Stability against breakup of charges (−1, −1, +2, +2, −1) of masses (10, 10, 3, 1, 1)

Five point charges move in continuous three-dimensional space, with H = Σ pᵢ²/2mᵢ + Σᵢ<ⱼ qᵢqⱼ/rᵢⱼ and ħ = 1. Particles 1 to 5 have charges −1, −1, +2, +2, −1 and masses 10, 10, 3, 1, 1. E is the bottom of the spectrum, at zero total momentum, with identical particles symmetric in space. Labels such as 13 name groups of particles. Is there a bound state, and by how much?

All bounds are rounded outwards (lower ones down, upper ones up). Percentages come from the printed numbers and, except the first trial function's, are rounded down.

By the HVZ theorem the continuum starts at the lowest breakup into two fragments. A trial energy proves binding only against lower bounds on those. A fragment with no attraction counts as 0, and a pair with attraction −g/r and ν = 1/mᵢ + 1/mⱼ has −g²/(2ν). Triples are bounded below by a verified local energy (Barta) or by their pairs, and quadruples by a splitting into triples. Upper bounds come from Gaussians or from their own breakups. Rounded outwards:
13, 23: g = 2, ν = 13/30, energy [−4.615385, −4.615384]
14, 24: g = 2, ν = 1.1, energy [−1.818182, −1.818181]
35: g = 2, ν = 4/3, energy −1.5
45: g = 2, ν = 2, energy −1
123: [−7.177320, −7.164156], at least 55% below its pair 13
124: [−3.017820, −3.002971], at least 65% below its pair 14
134, 234: [−4.622440, −4.615384], not shown to be below its pair 13
135, 235: [−5.092440, −5.082255], at least 10% below its pair 13
145, 245: [−2.237880, −2.233128], at least 22% below its pair 14
345: [−1.502860, −1.500000], not shown to be below its pair 35
1234: [−8.078241, −7.164156]
1235: [−7.273401, −7.164156]
1245: [−3.122881, −3.002971]
1345, 2345: [−5.669344, −5.615384]

The breakups, up to symmetry, are:
fragments | their charges | energy
123 + 45 | 0, +1 | [−8.177320, −8.164156]
1235 + 4 | −1, +2 | [−7.273401, −7.164156]
1234 + 5 | +2, −1 | [−8.078241, −7.164156]
135 + 24 | 0, +1 | [−6.910622, −6.900436]
145 + 23 | 0, +1 | [−6.853265, −6.848512]
1345 + 2 | +2, −1 | [−5.669344, −5.615384]
134 + 25 | +3, −2 | [−4.622440, −4.615384]
124 + 35 | 0, +1 | [−4.517820, −4.502971]
1245 + 3 | −1, +2 | [−3.122881, −3.002971]
345 + 12 | +3, −2 | [−1.502860, −1.500000]
125 + 34 | −3, +4 | 0
The lowest is 123 + 45.

A first trial function is exp(−Σ aᵢⱼrᵢⱼ²), with a₁₃ = a₂₃ = 4.1, a₁₄ = a₂₄ = 0.0063, a₃₅ = 0.0043, a₄₅ = 0.28 and the rest zero. Its kinetic energy is (3/2)Σaν ≈ (3/2)(2 × 4.1 × 13/30 + 2 × 0.0063 × 1.1 + 0.0043 × 4/3 + 0.28 × 2) ≈ 6.20. Each ⟨1/r⟩ is √(8/(πΩ)), where Ω is the pair's resistance in a network of conductances aᵢⱼ: Ω₁₂ = 0.4871, Ω₁₃ = Ω₂₃ = 0.2437, Ω₁₄ = Ω₂₄ = 59.53, Ω₁₅ = Ω₂₅ = 61.26, Ω₃₄ = 59.47, Ω₃₅ = 61.20, Ω₄₅ = 3.531. The potential energy is 2.286 − 4 × 3.233 − 4 × 0.2068 + 2 × 0.2039 + 4 × 0.2069 − 2 × 0.2040 − 2 × 0.8492 ≈ −12.34. The total, about −6.14, is 25% short of −8.177320.

Sums of such Gaussians, symmetrized and with every aᵢⱼ locally optimized as a random search adds terms, under a growing cap on their widths, give in ball arithmetic the upper bounds U. Margins are relative, and rounded down.
Gaussians | U | margin below −8.177320 | below −8.164156 (no proof) | seconds
1 | −7.1583 | −12.5% | −12.4% | 0.07
4 | −8.0066 | −2.09% | −1.93% | 0.4
12 | −8.1429 | −0.421% | −0.261% | 1.1
35 | −8.162579 | −0.181% | −0.0194% | 2.5
100 | −8.164058 | −0.163% | −0.00121% | 5.8
300 | −8.164115 | −0.162% | −5.03×10⁻⁴% | 27

The best U stays 4.1×10⁻⁵ above the fragments' upper bound, with ⟨r₃₅⟩ = 110 in the last trial state. So no binding is found, though these bounds don't exclude it. A separate splitting of H into triples gives E ≥ −10.001, so the binding energy is at most 1.84.